Two qubits with ZZ coupling, and two modes with transverse coupling

With Pauli matrices X, Y, Z and untruncated oscillators a and b, in units of a's quantum,
H = 0.5(Z₁ + Z₂) − 0.5Z₁Z₂ + a†a + b†b + 0.4X₁(a + a†) + 0.6(X₁ + X₂)(b + b†).
Bound the ground energy E from below, by sums of squares and by constraints on the ground state's moments.

Bounds are rounded outwards (lower ones down, upper ones up). Gaps and percentages come from the printed numbers, unless stated otherwise.

H is real and commutes with Z₁Z₂(−1)^(a†a + b†b). A Ritz state with up to 16 quanta gives E ≤ −2.01666224, which is S ≈ 0.517 below the uncoupled level at −1.500. Dropping the squares A†A with A = 0.4X₁ + a and A†A with A = 0.6(X₁ + X₂) + b leaves −0.88 + 0.5(Z₁ + Z₂) − 0.72X₁X₂ − 0.5Z₁Z₂, so E ≥ −2.6123, a gap of 1.2 S.

Any other squares A†A may be dropped too, if what remains acts on the qubits alone. Letting A combine a, a†, b, b† and qubit operators of the same symmetry gives −2.1073, closing 85% of that gap. Further terms in A, the best pair first, with the runners-up in brackets:
X₁X₂b and X₁X₂b†: −2.0486, 95% closed (in their place, the pair with Z₁Z₂b would reach about −2.0603 and that with Z₁b −2.0649).
iY₁X₂a and iY₁X₂a†: −2.0280, 98% closed (in their place, the pair with Z₁a would reach about −2.0290 and that with X₁X₂a −2.0342).
iX₁Y₂b and iX₁Y₂b†: −2.0239, 99% closed (in their place, the pair with Z₁b would reach about −2.0239 and that with Z₂b −2.0239).
X₁X₂a and X₁X₂a†: −2.0183, 99.7% closed (in their place, the pair with Z₁a would reach about −2.0221 and that with iX₁Y₂a −2.0223).

Pruned and rounded, such a certificate is H = R + Σ Qᵢⱼvᵢ†vⱼ, with Q positive semidefinite and given by its lower triangle:
v = (X₁, iY₁, X₂, iY₂, Z₁X₂, b, b†, iY₁X₂a, X₁X₂b, X₁X₂b†),
Q = [0.366; −0.25, 0.178; 0.358, −0.25, 0.366; −0.25, 0.174, −0.25, 0.247; 0, −0.003, 0, 0.073, 0.237; 0.3, −0.208, 0.3, −0.207, 0.001, 0.322; 0.209, −0.145, 0.209, −0.207, −0.063, 0.173, 0.178; 0, 0, 0, 0, 0.4, 0, 0, 1; 0.3, −0.207, 0.3, −0.207, 0, 0.177, 0.173, 0, 0.322; −0.209, 0.145, −0.209, 0.207, 0.063, −0.173, −0.177, 0, −0.173, 0.178].
Expanding reproduces H's terms with oscillators, for example:
X₁a: 0.4
X₁b: 0.3 + 0.209 + 0.3 − 0.209 = 0.6
X₂b: 0.3 − 0.209 + 0.3 + 0.209 = 0.6
a†a: 1
b†b: 0.322 + 0.178 + 0.322 + 0.178 = 1
iY₁b: 0.208 − 0.145 − 0.063 = 0
iY₂b: 0.207 − 0.207 = 0
X₁Z₂b: 0.207 − 0.207 = 0
Z₁X₂b: 0.207 − 0.145 + 0.001 − 0.063 = 0
b²: 0.173 − 0.173 = 0
What remains is R = −1.75 − 0.356X₁X₂ − 0.348Y₁Y₂ − 0.354Z₁Z₂, whose lowest eigenvalue gives E ≥ −2.112. This short version closes 84% of the first gap.

Allowing every A that is linear in the oscillators is the same as minimizing ⟨H⟩ over moments of degree 2 with all ⟨A†A⟩ ≥ 0, and gives −2.01710. An eigenstate also has ⟨[H, O]⟩ = 0, which that optimum violates. Of the most violated cases, these four gain most, with shares from unrounded bounds:
[H, X₁X₂a²] = −0.8X₂a − 2X₁X₂a² + i(X₁Y₂a² + Y₁X₂a²) has the mean 0.013. Imposed alone, it closes 3.9% of what is left.
[H, X₁Z₂b] = −0.6Z₂ − 0.6iX₁Y₂ − iY₁b − X₁Z₂b + iY₁Z₂b − 1.2i(X₁Y₂b² + X₁Y₂b†b) has the mean −0.0055. Imposed alone, it closes 2.8% of what is left.
[H, X₁X₂ab] = −0.6(X₁a + X₂a) − 0.4X₂b − 2X₁X₂ab + i(X₁Y₂ab + Y₁X₂ab) has the mean −0.0058. Imposed alone, it closes 1.7% of what is left.
[H, Z₁X₂b] = −0.6Z₁ − 0.6iY₁X₂ − iY₂b − Z₁X₂b + iZ₁Y₂b − 0.8i(Y₁X₂ab + Y₁X₂a†b) − 1.2i(Y₁X₂b² + Y₁X₂b†b) has the mean 0.0035. Imposed alone, it closes under 1% of what is left.
A ground state has ⟨O†[H, O]⟩ ≥ 0 as well, since O cannot lower its energy. The cases that limit the fourth moments are
O = a²: ⟨0.8X₁a†²a + 2a†²a²⟩ ≤ 0.
O = ab: ⟨0.6(X₁a†b†a + X₂a†b†a) + 0.4X₁a†b†b + 2a†b†ab⟩ ≤ 0.
O = b²: ⟨1.2(X₁b†²b + X₂b†²b) + 2b†²b²⟩ ≤ 0.

In the table O runs over the products whose commutator fits the degree, and ⟨Oᵢ†[H, Oⱼ]⟩ is a positive matrix.
constraints | moments | lower bound | gap/S | time
degree 2: squares | 65 | −2.01710 | 8.5e-4 | 10 ms
and [H, O] | 65 | −2.01680 | 2.7e-4 | 20 ms
and O†[H, O] | 65 | −2.01680 | 2.7e-4 | 40 ms
degree 4: squares alone | 291 | −2.01710 | 8.5e-4 | 0.2 s
and O†[H, O] for O = a², ab, b² | 291 | −2.016710 | 9.2e-5 | 0.1 s
and [H, O] | 291 | −2.016682 | 3.8e-5 | 0.2 s
and O†[H, O] | 291 | −2.01666225* | 1.9e-8 | 1 s
*Proved, but the solver was too inaccurate to tell whether these constraints give more.
Squares of degree 4 alone gain nothing, as their quartic terms cannot cancel. The solver's residuals are bounded with the ground state's ‖aᵏψ‖ ≤ 0.4ᵏ and ‖bᵏψ‖ ≤ 1.2ᵏ, which follow from taking those powers for O. Maximizing ⟨H⟩ under the last row's constraints gives E ≤ −2.0166622 with no trial state.

With ⟨H⟩ held below the Ritz bound, the sixth row encloses these moments of the equal mixture of ground states:
moment | first row's optimum (uncertified) | proved
⟨Z₁⟩ | −0.626 | [−0.6235, −0.6230]
⟨Z₂⟩ | −0.666 | [−0.6654, −0.6650]
⟨Z₁Z₂⟩ | 0.542 | [0.5402, 0.5409]
⟨X₁a⟩ | −0.254 | [−0.2545, −0.2542]
⟨X₁b⟩ | −0.681 | [−0.6852, −0.6843]
⟨X₂b⟩ | −0.670 | [−0.6718, −0.6709]
⟨a²⟩ | 0.102 | [0.1016, 0.1018]
⟨a†a⟩ | 0.077 | [0.0774, 0.0776]
⟨b†b⟩ | 0.648 | [0.650, 0.652]